Lehmann's bounds on two ¹A₁ levels of BHe₂⁷⁺ (isosceles triangle with apex angle 90°, R = 0.8 bohr)

Two electrons move in the continuum around fixed nuclei: He(1) and He(2) are each a distance R from B, at an angle of 90°, where R = 0.8. In atomic units Ĥ = h₁ + h₂ + 1/r₁₂, with h = −∇²/2 − 2/r_He(1) − 5/r_B − 2/r_He(2). Energies omit the nuclear repulsion, 2·10/0.8 + 4/1.131 ≈ 28.54. The point group is C2v, with He(1) at (0, 0.57, −0.31), B at (0, 0, 0.25) and He(2) at (0, −0.57, −0.31). In the sector ¹A₁ (totally symmetric), the levels are E₀ ≤ E₁ ≤ …, with each multiplet counted once. Enclose the lowest few together.

Energy bounds are rounded outwards (lower ones and ρ down, upper ones up), and certified gaps are rounded up. The height above E₀ and its percentage come from the printed bounds.

The states of h below −3 are counted by the eigenvalues above 1 of its Birman–Schwinger kernel. Expanding that in 1518 Sturmians, with a bound on the rest, shows that eigenvalue number 15 is at most 0.95, so there are only 14: 7×a₁ + 3×b₂ + 3×b₁ + a₂. Gaussian orbitals |i⟩ approximate those, and 3×b₂ + 5×a₁ + a₂ + 2×b₁ more allow for correlation. Bounds on their residuals prove h ≥ Σ eᵢ|i⟩⟨i| − 3(1 − P), where P projects on all 25. These are the main ones used below, with their radius about the centre of charge, their mean inverse distance from each kind of centre (which shows where they sit) and their e:

orbital | √⟨r²⟩ | ⟨1/r_He(1)⟩ | ⟨1/r_B⟩ | e
1a₁ | 0.413 | 1.29 | 4.95 | −17.578
2a₁ | 0.755 | 1.76 | 1.69 | −9.165
3a₁ | 1.1 | 0.87 | 1.47 | −6.274
4a₁ | 1.3 | 1.03 | 0.90 | −4.609
5a₁ | 1.4 | 0.90 | 0.99 | −4.285
6a₁ | 1.6 | 0.77 | 0.84 | −4.039
7a₁ | 2.2 | 0.53 | 0.74 | −3.235

Without repulsion a configuration has its bare energy, the sum of its e. A state with an electron outside P is only known to lie above −17.578 − 3 = −20.578, a ceiling on every bound from these orbitals. Bazley's projection restores part of the repulsion: by Cauchy–Schwarz, 1/r₁₂ is at least the operator that is (Q r₁₂ Q)⁻¹ on a set Q of configurations and 0 elsewhere, so that replacement lowers every level.

Alone in Q, a configuration is lifted by 1/⟨r₁₂⟩, which is less than its true ⟨1/r₁₂⟩, while the others stay at their bare energies. The lowest few are:

sector | configuration | bare | ⟨r₁₂⟩ | bare + 1/⟨r₁₂⟩ | ⟨1/r₁₂⟩
¹A₁ | (1a₁)² | −17.578 − 17.578 = −35.156 | 0.4429 | −32.90 | 3.09
¹A₁ | 1a₁ 2a₁ | −17.578 − 9.165 = −26.743 | 0.8235 | −25.53 | 1.67
¹A₁ | 1a₁ 3a₁ | −17.578 − 6.274 = −23.852 | 0.9823 | −22.83 | 1.42
¹A₁ | 1a₁ 4a₁ | −17.578 − 4.609 = −22.187 | 1.333 | −21.44 | 0.912
¹A₁ | 1a₁ 5a₁ | −17.578 − 4.285 = −21.863 | 1.375 | −21.14 | 0.978
¹A₁ | 1a₁ 6a₁ | −17.578 − 4.039 = −21.617 | 1.541 | −20.97 | 0.820
¹A₁ | 1a₁ 7a₁ | −17.578 − 3.235 = −20.813 | 1.967 | −20.30 | 0.722

That projection supplies a ρ ≤ Eₙ. Take the lowest n Ritz functions ψ of K correlated Gaussians, with upper bounds λ and residuals r = (Ĥ − λ)ψ. If their matrix of (Ĥ − x)(Ĥ − ρ) has k negative eigenvalues, then at least k levels lie between x and ρ, so Eₙ₋ₖ > x. That is Lehmann's bound. Even with half its kinetic energy, h is certified to stay above −32. So with T the electrons' kinetic energy and any s > 0, Ĥ + c ≥ (T + s)/2 for c = 64 + s/2. Dividing the product by Ĥ + c gives a weighted bound, in which (ρ + c)μ takes the place of ‖r‖² when x is near λ, for a certified μ ≥ 2⟨r|(T + s)⁻¹|r⟩. For comparison, "one by one" estimates the gap from applying that to single functions from the top down, each taking as its ρ the better of the result for the level above and Bazley's bound on it.

¹A₁ has 12·13/2 (a₁⊗a₁) + 6·7/2 (b₂⊗b₂) + 5·6/2 (b₁⊗b₁) + 2·3/2 (a₂⊗a₂) = 117 configurations. With Q made from the lowest orbitals:

orbitals | size of Q | E₀ ≥ | E₁ ≥ | E₂ ≥
1 | 1 | −32.899 | −26.743 | −23.852
2 | 3 | −32.828 | −25.472 | −23.852
3 | 4 | −32.823 | −25.461 | −23.852
4 | 5 | −32.818 | −25.459 | −23.852
6 | 10 | −32.771 | −25.452 | −22.786
9 | 20 | −32.760 | −25.411 | −22.785
14 | 41 | −32.737 | −25.392 | −22.732
19 | 68 | −32.695 | −25.333 | −22.725
25 | 117 | −32.484 | −25.233 | −22.600

Take n = 2, ρ = −22.6, s = 20 and c = 74. In brackets is each Ritz value's gap to its weighted lower bound, with both rounded outwards:

K | λ₀ | λ₁ | seconds
8 | −32.082 (1.532) | −24.885 (6.580) | 0.4
16 | −32.193 (0.357) | −25.084 (1.721) | 0.8
32 | −32.218 (0.048) | −25.120 (0.417) | 1.8
64 | −32.2217 (0.0062) | −25.130 (0.045) | 4.9
128 | −32.22213 (0.00065) | −25.1310 (0.0054) | 17
256 | −32.222176 (0.000091) | −25.13113 (0.00065) | 64

At K = 256, the certified gaps compare with the estimates from the matrix's diagonal alone:

level | ‖r‖²/(ρ − λ) | unweighted gap | μ(ρ + c)/(ρ − λ) | weighted gap | one by one
E₀ | 3.89/9.622176 ≈ 0.40 | 0.42 | 1.67×10⁻⁵·51.4/9.622176 ≈ 8.9×10⁻⁵ | 0.000091 | 0.00012
E₁ | 2.89/2.53113 ≈ 1.1 | 1.2 | 3.13×10⁻⁵·51.4/2.53113 ≈ 0.00064 | 0.00065 | 0.00064

level | leading configurations (uncertified) | best enclosure | height above E₀
E₀ | (1a₁)² 98% | [−32.222267, −32.222176] | —
E₁ | 1a₁ 2a₁ 98% | [−25.13178, −25.13113] | [7.090396, 7.091137] (±0.0052%)